Proving the ground-state spin of ions of spin 1/2 and 1 joined by two ligands at 100° as the hopping varies

The cluster has seven orbitals and 11 electrons, with model parameters in eV:
- ion A: orbital d₁ at ε = −1; U = 4
- ligands L and M: orbitals x and y at ε = −6; U = 4, J = 1.2
- ion B: orbitals d₁ and d₂ at ε = −3.4; U = 4, J = 0.8
Each atom has Σ εᵢnᵢ + U Σ nᵢ↑nᵢ↓, plus Kanamori's (U − 5J/2)nᵢnⱼ − 2J Sᵢ·Sⱼ + J(c†ᵢ↑c†ᵢ↓cⱼ↓cⱼ↑ + h.c.) for each pair of its orbitals. The hopping −t Σσ (c†ᵢσ cⱼσ + h.c.) has t = 0.77 for A(d₁)–L(x) and A(d₁)–M(x); t = −0.77 for B(d₁)–L(x) and B(d₁)–M(x); t = 0.64 for A(d₁)–L(y), B(d₁)–L(y), A(d₁)–M(y) and B(d₁)–M(y); t = −0.1 for A(d₁)–B(d₁).

Let H(λ) be this Hamiltonian with every hopping multiplied by λ. E(S) is the finite model's lowest energy with 11 electrons and total spin S. Which spin is lowest at each point of 1.2 ≤ λ ≤ 2.4?

Lower bounds are rounded down, intervals where the spin is proved are rounded inwards, and those that contain a crossing outwards. Percentages come from the printed intervals.

Values on a grid prove nothing in between, but each E is a minimum of functions linear in λ, and so is concave. It therefore lies above the chord through any two lower bounds, between their points, and below the straight line ⟨H(λ)⟩ of any one trial state, whose slope is that state's hopping energy per unit λ. The lower bounds below come from verified Cholesky factorizations (the numbers of multiplets are 112 for S = 1/2 and 35 for S = 3/2; 0.2 s in all), and the lines from the lowest state at each point, rounded upwards.

λ | E(1/2) ≥ | line above E(1/2) | E(3/2) ≥ | line above E(3/2)
1.2 | −31.7097 | −29.212 − 2.0813λ | −31.7269 | −29.1972 − 2.1079λ
1.5 | −32.3647 | −28.9552 − 2.2729λ | −32.3893 | −28.9459 − 2.2955λ
1.6 | −32.5945 | −28.8781 − 2.3226λ | −32.6213 | −28.8721 − 2.3431λ
1.7 | −32.8290 | −28.8051 − 2.3669λ | −32.8577 | −28.8031 − 2.385λ
1.727 | −32.9209 | −26.6087 − 3.6549λ | −32.9223 | −28.7852 − 2.3954λ
1.75 | −33.0051 | −26.5906 − 3.6653λ | −32.9775 | −28.7702 − 2.4041λ
2.4 | −35.4636 | −26.1594 − 3.8767λ | −34.6015 | −28.4272 − 2.5726λ

The lines above E(1/2) from λ = 1.75 and 2.4 meet at λ ≈ 2.039735, at a height of −34.0668. The rival chord, under E(3/2), is at −33.7014 there and clears both ends too, so S = 1/2 on that whole interval. Between λ = 2.4 and 1.75, the chord under E(3/2) minus the line −26.1594 − 3.8767λ above E(1/2) goes from 0.86198 to −0.033875, which gives S = 1/2 from 2.4 down to 1.775. The points were chosen one at a time, each near the middle of a long stretch that was still open. Using every interval's chords and the lines from its two ends, they decide this much:

point added | proved | share of the range left open
1.2 and 2.4 | S = 3/2 on (1.2, 1.21); S = 1/2 on (1.82, 2.4) | 51%
1.5 | S = 3/2 on (1.2, 1.52); S = 1/2 on (1.8, 2.4) | 23%
1.6 | S = 3/2 on (1.2, 1.62); S = 1/2 on (1.79, 2.4) | 14%
1.7 | S = 3/2 on (1.2, 1.72); S = 1/2 on (1.78, 2.4) | 5.0%
1.75 | S = 3/2 on (1.2, 1.7251); S = 1/2 on (1.7285, 2.4) | 0.28%
1.727 | S = 3/2 on (1.2, 1.72793); S = 1/2 on (1.72827, 2.4) | 0.028%

The quartet and the doublet cross somewhere in 1.72793 ≤ λ ≤ 1.72827. At λ = 1.727 their lines' slopes are −2.3954 and −3.6549, so raising λ favours the doublet.